Closed walks for free fermions on a tree of twelve sites

Each site has one fermion mode, and the number of particles is free. Enclose the lowest eigenvalue E₀ of
  (a) H = (−c₁†c₂ − c₂†c₃ − c₃†c₄ − c₃†c₅ − c₅†c₆ − c₅†c₇ − c₇†c₈ − c₇†c₉ − c₉†c₁₀ − c₉†c₁₁ − c₁₁†c₁₂ + h.c.)
  (b) H = (−c₁†c₂ − 2c₂†c₃ − 2c₃†c₄ − c₃†c₅ − c₅†c₆ − 2c₅†c₇ − c₇†c₈ − c₇†c₉ − 2c₉†c₁₀ − 2c₉†c₁₁ − c₁₁†c₁₂ + h.c.)

Bounds, including intermediate ones, are rounded outwards (lower ones down, upper ones up). Percentages come from the rounded numbers as printed.

(a) Let T be the one-particle matrix. Filling its negative levels gives E₀ = (tr T − S)/2, with S = tr |T|. S is bounded through the traces of powers of T, which are sums over closed walks. Here tr T = 0. Applied to each site's unit vector, T, T² and T³ give
  site 1 (and 12, in another order): (0, −1, 0, 0, 0, 0, 0, 0, 0, 0, 0, 0), (1, 0, 1, 0, 0, 0, 0, 0, 0, 0, 0, 0), (0, −2, 0, −1, −1, 0, 0, 0, 0, 0, 0, 0)
  site 2 (and 11): (−1, 0, −1, 0, 0, 0, 0, 0, 0, 0, 0, 0), (0, 2, 0, 1, 1, 0, 0, 0, 0, 0, 0, 0), (−2, 0, −4, 0, 0, −1, −1, 0, 0, 0, 0, 0)
  site 3 (and 9): (0, −1, 0, −1, −1, 0, 0, 0, 0, 0, 0, 0), (1, 0, 3, 0, 0, 1, 1, 0, 0, 0, 0, 0), (0, −4, 0, −3, −5, 0, 0, −1, −1, 0, 0, 0)
  site 4 (and 10): (0, 0, −1, 0, 0, 0, 0, 0, 0, 0, 0, 0), (0, 1, 0, 1, 1, 0, 0, 0, 0, 0, 0, 0), (−1, 0, −3, 0, 0, −1, −1, 0, 0, 0, 0, 0)
  site 5 (and 7): (0, 0, −1, 0, 0, −1, −1, 0, 0, 0, 0, 0), (0, 1, 0, 1, 3, 0, 0, 1, 1, 0, 0, 0), (−1, 0, −5, 0, 0, −3, −5, 0, 0, −1, −1, 0)
  site 6 (and 8): (0, 0, 0, 0, −1, 0, 0, 0, 0, 0, 0, 0), (0, 0, 1, 0, 0, 1, 1, 0, 0, 0, 0, 0), (0, −1, 0, −1, −3, 0, 0, −1, −1, 0, 0, 0)
Their squared norms add up to tr T² = 2 + 2·2 + 2·3 + 2 + 2·3 + 2 = 22, tr T⁴ = 2·2 + 2·6 + 2·12 + 2·3 + 2·13 + 2·3 = 78 and tr T⁶ = 2·6 + 2·22 + 2·52 + 2·12 + 2·62 + 2·13 = 334. By Hölder's inequality, √((tr T²)³/tr T⁴) ≤ S ≤ √(n tr T²) for n sites. That is √(22³/78) ≤ S ≤ √(12·22), or 11.6838 ≤ S ≤ 16.2481.

By the rows' sums of absolute values, every level has a size x between 0 and 3. Sum over the levels a polynomial that is nonnegative there, and whose only odd power is x:
  (x − 1)²(3 − x)(x + 5) = −x⁴ + 18x² − 32x + 15, so S ≤ (−78 + 18·22 + 15·12)/32 = 249/16 = 15.5625
  (x² − 3x + 2)²(x² + 6x + 11) = x⁶ − 12x⁴ + 75x² − 108x + 44, so S ≤ (334 − 12·78 + 75·22 + 44·12)/108 = 394/27 ≤ 14.5926
  x(x − 2)²(3 − x)(7x² + 49x + 100) = −7x⁶ + 131x⁴ − 1012x² + 1200x, so S ≥ (7·334 − 131·78 + 1012·22)/1200 = 899/75 ≥ 11.9866
Finally, E₀ = −S/2.

Hence −7.2963 ≤ E₀ ≤ −5.9933, a gap of 22% of the upper bound's depth below the spectrum's mean (at 0). Numerically (uncertified) E₀ ≈ −7.0978, so the upper bound has 85% of the slack.

(b) Here tr T = 0. Applied to each site's unit vector, T, T² and T³ give
  site 1 (and 12): (0, −1, 0, 0, 0, 0, 0, 0, 0, 0, 0, 0), (1, 0, 2, 0, 0, 0, 0, 0, 0, 0, 0, 0), (0, −5, 0, −4, −2, 0, 0, 0, 0, 0, 0, 0)
  site 2 (and 11): (−1, 0, −2, 0, 0, 0, 0, 0, 0, 0, 0, 0), (0, 5, 0, 4, 2, 0, 0, 0, 0, 0, 0, 0), (−5, 0, −20, 0, 0, −2, −4, 0, 0, 0, 0, 0)
  site 3 (and 9): (0, −2, 0, −2, −1, 0, 0, 0, 0, 0, 0, 0), (2, 0, 9, 0, 0, 1, 2, 0, 0, 0, 0, 0), (0, −20, 0, −18, −14, 0, 0, −2, −2, 0, 0, 0)
  site 4 (and 10): (0, 0, −2, 0, 0, 0, 0, 0, 0, 0, 0, 0), (0, 4, 0, 4, 2, 0, 0, 0, 0, 0, 0, 0), (−4, 0, −18, 0, 0, −2, −4, 0, 0, 0, 0, 0)
  site 5 (and 7): (0, 0, −1, 0, 0, −1, −2, 0, 0, 0, 0, 0), (0, 2, 0, 2, 6, 0, 0, 2, 2, 0, 0, 0), (−2, 0, −14, 0, 0, −6, −16, 0, 0, −4, −4, 0)
  site 6 (and 8): (0, 0, 0, 0, −1, 0, 0, 0, 0, 0, 0, 0), (0, 0, 1, 0, 0, 1, 2, 0, 0, 0, 0, 0), (0, −2, 0, −2, −6, 0, 0, −2, −2, 0, 0, 0)
So tr T² = 2 + 2·5 + 2·9 + 2·4 + 2·6 + 2 = 52, tr T⁴ = 2·5 + 2·45 + 2·90 + 2·36 + 2·52 + 2·6 = 468 and tr T⁶ = 2·45 + 2·445 + 2·928 + 2·360 + 2·524 + 2·52 = 4708. By Hölder's inequality, √(52³/468) ≤ S ≤ √(12·52), or 17.3333 ≤ S ≤ 24.9800.

Now x ≤ 5:
  (x − 2)²(5 − x)(x + 9) = −x⁴ + 57x² − 196x + 180, so S ≤ (−468 + 57·52 + 180·12)/196 = 1164/49 ≤ 23.7552
  (x² − 4x + 3)²(x² + 8x + 19) = x⁶ − 23x⁴ + 235x² − 384x + 171, so S ≤ (4708 − 23·468 + 235·52 + 171·12)/384 = 1027/48 ≤ 21.3959
  x(x − 3)²(5 − x)(11x² + 121x + 384) = −11x⁶ + 518x⁴ − 9531x² + 17280x, so S ≥ (11·4708 − 518·468 + 9531·52)/17280 ≥ 17.6490
Finally, E₀ = −S/2.

Hence −10.6980 ≤ E₀ ≤ −8.8245, a gap of 21% of the upper bound's depth below the spectrum's mean (at 0). Numerically E₀ ≈ −10.2555, so the upper bound has 76% of the slack.